Checking a proposed bound for the Majorana–Hubbard model on a graph of eight sites and eight bonds

The γᵢ are Hermitian, with γᵢγⱼ + γⱼγᵢ = 2δᵢⱼ, and act on 16 states, of both fermion parities. A string is a Hermitian product such as iγ₁γ₂, and squares to 1. A bound on the lowest eigenvalue E₀ is claimed by adding the numbered lines. Is the proof sound, and is the claim true?
  (a) H = 3iγ₁γ₂ + iγ₁γ₃ + iγ₂γ₄ + iγ₃γ₅ + iγ₄γ₆ + iγ₅γ₆ + 3iγ₅γ₇ + 3iγ₆γ₈ − 2γ₂γ₄γ₅γ₆ + 3γ₃γ₅γ₆γ₈
    (1) iγ₂γ₄ + iγ₅γ₆ − 2γ₂γ₄γ₅γ₆ ≥ −2, as the strings commute, and their product keeps the three terms from all being negative
    (2) 3iγ₁γ₂ + iγ₁γ₃ ≥ −√10, as these anticommute
    (3) iγ₃γ₅ ≥ −1
    (4) iγ₄γ₆ + 3iγ₆γ₈ ≥ −√10, as these anticommute
    (5) 3iγ₅γ₇ + 3γ₃γ₅γ₆γ₈ ≥ −3√2, as these anticommute
    Claim: E₀ ≥ −3 − 3√2 − 2√10
  (b) H = 3iγ₁γ₂ + 3iγ₁γ₃ + 3iγ₂γ₄ + 3iγ₃γ₅ + 3iγ₄γ₆ + 3iγ₅γ₆ + 3iγ₅γ₇ + 3iγ₆γ₈ − γ₁γ₂γ₃γ₅ − γ₂γ₄γ₅γ₆ − γ₂γ₄γ₆γ₈ − γ₄γ₅γ₆γ₇
    (1) 3iγ₂γ₄ + 3iγ₆γ₈ − γ₂γ₄γ₆γ₈ ≥ −5, as one term is frustrated
    (2) 3iγ₁γ₂ + 3iγ₃γ₅ − γ₁γ₂γ₃γ₅ ≥ −5, as one term is frustrated
    (3) 3iγ₁γ₃ ≥ −3
    (4) 3iγ₄γ₆ + 3iγ₅γ₆ + 3iγ₅γ₇ ≥ −3√3, as these anticommute
    (5) −γ₂γ₄γ₅γ₆ ≥ −1
    (6) −γ₄γ₅γ₆γ₇ ≥ −1
    Claim: E₀ ≥ −15 − 3√3

Proved bounds are rounded outwards (lower ones down, upper ones up). Percentages come from the rounded numbers as printed.

(a) Line by line:
(1) (iγ₂γ₄)(iγ₅γ₆) = −γ₂γ₄γ₅γ₆, so when the first two terms are negative the third is positive. The cheapest term to give up leaves −2.
(2) (3iγ₁γ₂ + iγ₁γ₃)² = 10, so the minimum is −√10.
(3) (iγ₃γ₅)² = 1, so the minimum is −1.
(4) (iγ₄γ₆ + 3iγ₆γ₈)² = 10, so the minimum is −√10.
(5) (3iγ₅γ₇ + 3γ₃γ₅γ₆γ₈)² = 18, so the minimum is −3√2.
The left sides add up to H. So the proof is sound, and E₀ ≥ −3 − 3√2 − 2√10 ≥ −13.5672.

For an upper bound, start from the uniform mixture with iγ₁γ₂ = iγ₅γ₇ = iγ₆γ₈ = −1. With c = cos θ and s = sin θ, U = exp(iθG/2) has U†PU = cP + i·sPG if P anticommutes with G. Apply U in turn for
  G = iγ₃γ₇, c₁ = 3/5, s₁ = 4/5
  G = γ₁γ₄γ₅γ₆, c₂ = 40/41, s₂ = 9/41
  G = iγ₁γ₄, c₃ = 24/25, s₃ = −7/25
Only products of the fixed strings have nonzero means in the starting state, so ⟨iγ₁γ₂⟩ = −c₂c₃ = −192/205, ⟨iγ₁γ₃⟩ = ⟨iγ₄γ₆⟩ = ⟨iγ₅γ₆⟩ = 0, ⟨iγ₂γ₄⟩ = c₂s₃ = −56/205, ⟨iγ₃γ₅⟩ = −s₁c₂ = −32/41, ⟨iγ₅γ₇⟩ = −c₁c₂ = −24/41, ⟨iγ₆γ₈⟩ = −c₂ = −40/41, ⟨γ₂γ₄γ₅γ₆⟩ = s₂c₃ = 216/1025, ⟨γ₃γ₅γ₆γ₈⟩ = −s₁ = −4/5. This gives ⟨H⟩ = 3·(−192/205) − 56/205 − 32/41 + 3·(−24/41) + 3·(−40/41) − 2·(216/1025) + 3·(−4/5) ≤ −11.3678.

Hence −13.5672 ≤ E₀ ≤ −11.3678, a gap of 19% of the trial energy's depth below the spectrum's mean (at 0). Numerically (uncertified) E₀ ≈ −11.6603, so the lower bound has 87% of the slack.

(b) Line by line:
(1) (iγ₂γ₄)(iγ₆γ₈) = −γ₂γ₄γ₆γ₈, so when the first two terms are negative the third is positive. The cheapest term to give up leaves −5.
(2) (iγ₁γ₂)(iγ₃γ₅) = −γ₁γ₂γ₃γ₅, so when the first two terms are negative the third is positive. The cheapest term to give up leaves −5.
(3) (3iγ₁γ₃)² = 9, so the minimum is −3.
(4) iγ₄γ₆ and iγ₅γ₇ commute, and leave the cross term 2(3iγ₄γ₆)(3iγ₅γ₇) = 18γ₄γ₅γ₆γ₇. The square is 27 + 18γ₄γ₅γ₆γ₇, so the minimum is −3√5, not −3√3.
(5) (−γ₂γ₄γ₅γ₆)² = 1, so the minimum is −1.
(6) (−γ₄γ₅γ₆γ₇)² = 1, so the minimum is −1.
The left sides add up to H. With line (4) corrected, the argument proves only E₀ ≥ −5 − 5 − 3 − 3√5 − 1 − 1 = −15 − 3√5 ≥ −21.7083, against the claimed −15 − 3√3 ≈ −20.1962.

For an upper bound, start from the state with iγ₁γ₃ = iγ₄γ₆ = iγ₅γ₇ = −1, iγ₂γ₈ = 1. Apply U in turn for
  G = iγ₂γ₃, c₁ = 4/5, s₁ = −3/5
  G = iγ₄γ₅, c₂ = 12/13, s₂ = 5/13
  G = γ₃γ₄γ₆γ₇, c₃ = 12/13, s₃ = 5/13
Then ⟨iγ₁γ₂⟩ = s₁ = −3/5, ⟨iγ₁γ₃⟩ = −c₁c₃ = −48/65, ⟨iγ₂γ₄⟩ = ⟨γ₂γ₄γ₅γ₆⟩ = 0, ⟨iγ₃γ₅⟩ = −s₃ = −5/13, ⟨iγ₄γ₆⟩ = −c₂ = −12/13, ⟨iγ₅γ₆⟩ = −s₂c₃ = −60/169, ⟨iγ₅γ₇⟩ = −c₂c₃ = −144/169, ⟨iγ₆γ₈⟩ = s₁s₂s₃ = −15/169, ⟨γ₁γ₂γ₃γ₅⟩ = s₁s₃ = −3/13, ⟨γ₂γ₄γ₆γ₈⟩ = c₁c₂ = 48/65, ⟨γ₄γ₅γ₆γ₇⟩ = c₃ = 12/13. This gives ⟨H⟩ = 3·(−3/5) + 3·(−48/65) + 3·(−5/13) + 3·(−12/13) + 3·(−60/169) + 3·(−144/169) + 3·(−15/169) + 3/13 − 48/65 − 12/13 ≤ −13.2568. That does not contradict the claim.

On any set of mutually anticommuting strings P, Σ⟨P⟩² ≤ 1, because the operator Σ⟨P⟩P has the mean Σ⟨P⟩² and squares to that same number. These inequalities can be added with weights. The weighted sets
  5 × {iγ₁γ₂, iγ₁γ₃}
  1 × {iγ₁γ₂, iγ₂γ₄}
  1 × {iγ₁γ₃, iγ₃γ₅}
  1 × {iγ₂γ₄, iγ₄γ₆}
  5 × {iγ₃γ₅, iγ₅γ₆, iγ₅γ₇}
  2 × {iγ₃γ₅, iγ₅γ₇, γ₂γ₄γ₅γ₆}
  4 × {iγ₂γ₄, γ₁γ₂γ₃γ₅, γ₄γ₅γ₆γ₇}
  7 × {iγ₄γ₆, iγ₅γ₆, iγ₆γ₈}
  2 × {iγ₁γ₂, γ₂γ₄γ₅γ₆, γ₂γ₄γ₆γ₈}
add up to 8⟨iγ₁γ₂⟩² + 6⟨iγ₁γ₃⟩² + 6⟨iγ₂γ₄⟩² + 8⟨iγ₃γ₅⟩² + 8⟨iγ₄γ₆⟩² + 12⟨iγ₅γ₆⟩² + 7⟨iγ₅γ₇⟩² + 7⟨iγ₆γ₈⟩² + 4⟨γ₁γ₂γ₃γ₅⟩² + 4⟨γ₂γ₄γ₅γ₆⟩² + 2⟨γ₂γ₄γ₆γ₈⟩² + 4⟨γ₄γ₅γ₆γ₇⟩² ≤ 28. By Cauchy–Schwarz, with each squared coupling divided by its coefficient in that sum,
  ⟨H⟩² ≤ 28·(9/8 + 9/6 + 9/6 + 9/8 + 9/8 + 9/12 + 9/7 + 9/7 + 1/4 + 1/4 + 1/2 + 1/4) = 613/2,
so E₀ ≥ −√1226/2 ≥ −17.5072. The claim is true, though its proof was not sound.

Hence −17.5072 ≤ E₀ ≤ −13.2568, a gap of 32% of the trial energy's depth below the spectrum's mean (at 0). Numerically E₀ ≈ −14.0587, so the lower bound has 81% of the slack.